A ring of 15 squares around 1/4 of a flux quantum

· A · · · ·
B C D E F ·
G H ○ ○ I ·
J K L M N O

A flux f = 1/4 threads the hole ○, and the lettered unit squares are field-free, with Neumann walls. Bound the lowest eigenvalue λ₁ of the continuum magnetic Laplacian.

Bounds, including those on the difference between two levels, are rounded outwards (lower ones down, upper ones up). Gaps and that difference come from the printed bounds.

For an upper bound, let ψ have constant modulus, and let its phase change only across the strips from the hole to the outside: D, E, I, L and M of length 1; GH of length 2. They add like resistors, to Σ1/length = 11/2, so λ₁ ≤ (π/2)²/(15×11/2) ≤ 0.0300.

From below, split ψ into its means on the squares and a remainder, which costs at least π². That gives 1/λ₁ ≤ 1/a + 1/π², where a is the lowest level of the squares' graph Laplacian, with the phase π/2 on KL. Less 0.0172, that matrix has these Gaussian pivots:

square | neighbours | diagonal | pivot
A | C | 0.9828 | 0.983
B | C G | 1.9828 | 1.983
C | A B D H | 3.9828 | 2.461
D | C E | 1.9828 | 1.576
E | D F | 1.9828 | 1.348
F | E I | 1.9828 | 1.241
G | B H J | 2.9828 | 2.328
H | C G K | 2.9828 | 1.670
I | F N | 1.9828 | 1.151
J | G K | 1.9828 | 1.359
K | H J L | 2.9828 | 1.043
L | K M | 1.9828 | 1.024
M | L N | 1.9828 | 1.006
N | I M O | 2.9828 | 1.019
O | N | 0.9828 | 0.0011

All 15 are positive, so a > 0.0172 and λ₁ ≥ 0.0171. On Crouzeix–Raviart triangles of diameter h:

h | edges | Liu's bound | linear Ritz | gap/Ritz | time
1 | 103 | 0.0188 | 0.0232 | 19% | 10 ms
1/2 | 386 | 0.0199 | 0.0217 | 8.3% | 20 ms
1/4 | 1492 | 0.02040 | 0.02110 | 3.3% | 50 ms
1/8 | 5864 | 0.02060 | 0.02088 | 1.3% | 0.2 s

Given Liu's bound on a higher level, Lehmann–Goerisch with quartic elements encloses two.

f | graph bound | given | λ₁ | λ₂ | strips' bound
1/12 | 0.00194 | λ₃ ≥ 0.488 | 0.002348 to 0.002349 | 0.2245 to 0.2246 | π²/2970 ≤ 0.00333
1/6 | 0.00775 | λ₃ ≥ 0.514 | 0.009332 to 0.009333 | 0.2034 to 0.2035 | 2π²/1485 ≤ 0.0133
1/4 | 0.0171 | λ₃ ≥ 0.548 | 0.02073 to 0.02075 | 0.1758 to 0.1759 | π²/330 ≤ 0.0300
1/3 | 0.0299 | λ₃ ≥ 0.585 | 0.03605 to 0.03606 | 0.1466 to 0.1467 | 8π²/1485 ≤ 0.0532
5/12 | 0.0443 | λ₃ ≥ 0.618 | 0.05361 to 0.05362 | 0.1199 to 0.1200 | 5π²/594 ≤ 0.0831
1/2 | 0.0532 | λ₃ ≥ 0.632 | 0.06472 to 0.06474 | 0.1056 to 0.1057 | 2π²/165 ≤ 0.120

At f = 1/2 they avoid crossing by 0.0408 to 0.0410, and the lower quartic state has these probabilities, in percent and uncertified:

   · 11.5    ·    ·    ·    ·
12.2 10.8  7.0  3.0  0.9    ·
12.0 10.8    ○    ○  0.1    ·
11.8  9.9  6.2  2.6  0.7  0.5